How much frustration a ferromagnet on the ruby lattice with the short diagonals of its hexagons survives, J = (−1, −1, J₃)

Spins 1/2 sit on the infinite ruby lattice with the short diagonals of its hexagons. Its 2D cell has six sites (A1 to A6), and A2(1,0) is A2 shifted by (1,0) cells. Each cell's 18 bonds form three symmetry classes:
class 1, J₁ = −1: A1–A2(1,0), A1–A4(1,−1), A2–A4(0,−1), A3–A5(0,−1), A3–A6(1,−1), A5–A6(1,0) (making triangles)
class 2, J₂ = −1: A1–A3, A1–A5, A2–A3, A2–A6, A4–A5, A4–A6 (making hexagons)
class 3, J₃ > 0: A1–A2, A1–A4, A2–A4, A3–A5, A3–A6, A5–A6 (short diagonals, making triangles)
H = Σ J Sᵢ·Sⱼ counts each bond once, with ħ = 1. Bound J₃*, the largest J₃ at which the fully polarized state is a ground state.

Bounds are rounded outwards (lower ones down, upper ones up). Gaps and percentages come from the printed bounds.

Let p₁, p₂, p₃ average the singlet projector Π = 1/4 − S·S by class. A cell's energy exceeds the polarized state's by 6p₁ + 6p₂ − 6J₃p₃. Three spins obey aΠ₁₂ + bΠ₂₃ ≥ Π₁₃/(1/a + 1/b) for a, b > 0, like conductances in series. The path A1–A3–A2 spans a class-3 bond. Sharing each ferromagnetic coupling among that path's symmetry copies gives 1/2 to each of its two class-2 bonds. So J₃* ≥ 1/(2 × 2) = 1/4.

To test magnons of long wavelength, tilt the spins by small angles proportional to u = 0, −1, −1, 1, 1, 0 on A1, A2, A3, A4, A5, A6, growing by 1 and 2 per cell along the axes. A bond's Π is then proportional to (Δu)², and by class Σ(Δu)² is 0, 4 × 1² = 4 and 4 × 1² + 2 × 2² = 12. So J₃* ≤ 4/12 = 1/3 < 0.334.

Each of these optimized states lies below the polarized one for J₃ over its entry, by interval arithmetic.
state | J₃* ≤
24 unentangled spins, repeated by (2,−4) (1,0), with p₃ = 0.09 | 0.372
two 12-site clusters, repeated by (2,−4) (1,0), with p₃ = 0.17 | 0.360
two 12-site clusters joined by eight 3-site gates, repeated by (2,−4) (1,0), with p₃ = 0.17 | 0.357
A search for compact bound states of two, three or four magnons found none that beats one magnon.

Spread the coefficients of 6p₁ + 6p₂ − 6J₃p₃ over a cluster to make an operator W, perhaps with added terms whose weights cancel over equivalent places. If W ≥ 0, then summing its symmetry copies shows that no state lies below the polarized one, so J₃* ≥ J₃. Here are six of 50 clusters tried with tuned weights, each the best trade-off of bound and simplicity in its size range, except IV, picked as a weaker contrast:
I, A1 with four of its six neighbours and two further sites: A1, A3, A5, A2, A4, A6(1,0), A6(1,−1)
II, a class-1 triangle with six of its twelve neighbours: A1, A2(1,0), A4(1,−1), A3, A5, A3(1,0), A6(1,0), A5(1,−1), A6(1,−1)
III, A1 with its six neighbours and four further sites: A1, A2(1,0), A4(1,−1), A3, A5, A2, A4, A6(1,0), A6(1,−1), A3(1,0), A5(1,−1)
IV, a class-3 triangle with its nine neighbours: A1, A2, A4, A3, A5, A6, A1(−1,0), A2(1,0), A2(0,1), A4(0,−1), A1(−1,1), A4(1,−1)
V, a class-1 triangle with ten of its twelve neighbours: A1, A2(1,0), A4(1,−1), A3(1,0), A6(1,0), A5, A5(1,−1), A3, A6(1,−1), A2, A2(1,−1), A4, A1(1,−1)
VI, A1 with its six neighbours and seven further sites: A1, A3, A5, A6, A2, A4, A2(1,0), A4(1,−1), A6(1,0), A6(1,−1), A3(1,0), A5(1,−1), A3(0,1), A5(0,−1)
The table has the best J₃ at which a search by Newton's method certified each, to 0.001, with the number of free weights in brackets.
cluster | sites | equal weights | tuned weights | added pair terms | added four-site terms | gap relative to 0.334 | seconds
I | 7 | 0.139 | 0.264 (3) | none free | 0.269 (4) | 19% | 0.2
II | 9 | 0.285 | 0.285 (1) | none free | none free | 15% | 0.3
III | 11 | 0.130 | 0.293 (9) | 0.301 (18) | not run | 9.9% | 3
IV | 12 | 0.275 | 0.277 (2) | none free | not run | 17% | 1
V | 13 | 0.139 | 0.300 (11) | 0.310 (28) | not run | 7.2% | 13
VI | 14 | 0.241 | 0.297 (13) | 0.307 (33) | not run | 8.1% | 28

At J₃ = 0.29, number the sites of III from 1 to 11 and share out these weights evenly:
Π, class 1, total 6: 2.38 over 1–2, 1–3; 0.53 over 2–3; 2.21 over 4–9, 5–8; 0.88 over 10–11
Π, class 2, total 6: 2.78 over 1–4, 1–5; 1.17 over 2–8, 3–9; 1.24 over 2–10, 3–11; 0.81 over 4–6, 5–7
Π, class 3, total −1.74: −0.43 over 1–6, 1–7; −0.66 over 4–5; 0.08 over 6–7; −0.73 over 8–10, 9–11
Interval Cholesky factorization proves W ≥ 0.0033 outside the polarized multiplet, where it vanishes, so J₃* ≥ 0.29. The table's 0.293 comes from a separate certificate at that J₃, with the weights tuned to seven decimals.

The best lower bound is the table's entry for V with added pair terms, whose certificate isn't printed. So 0.310 ≤ J₃* ≤ 0.334. Cluster V closes 71% of the distance from 0.25 to 0.334. No state tried beats the single magnon's 0.334, but the bounds leave room for one.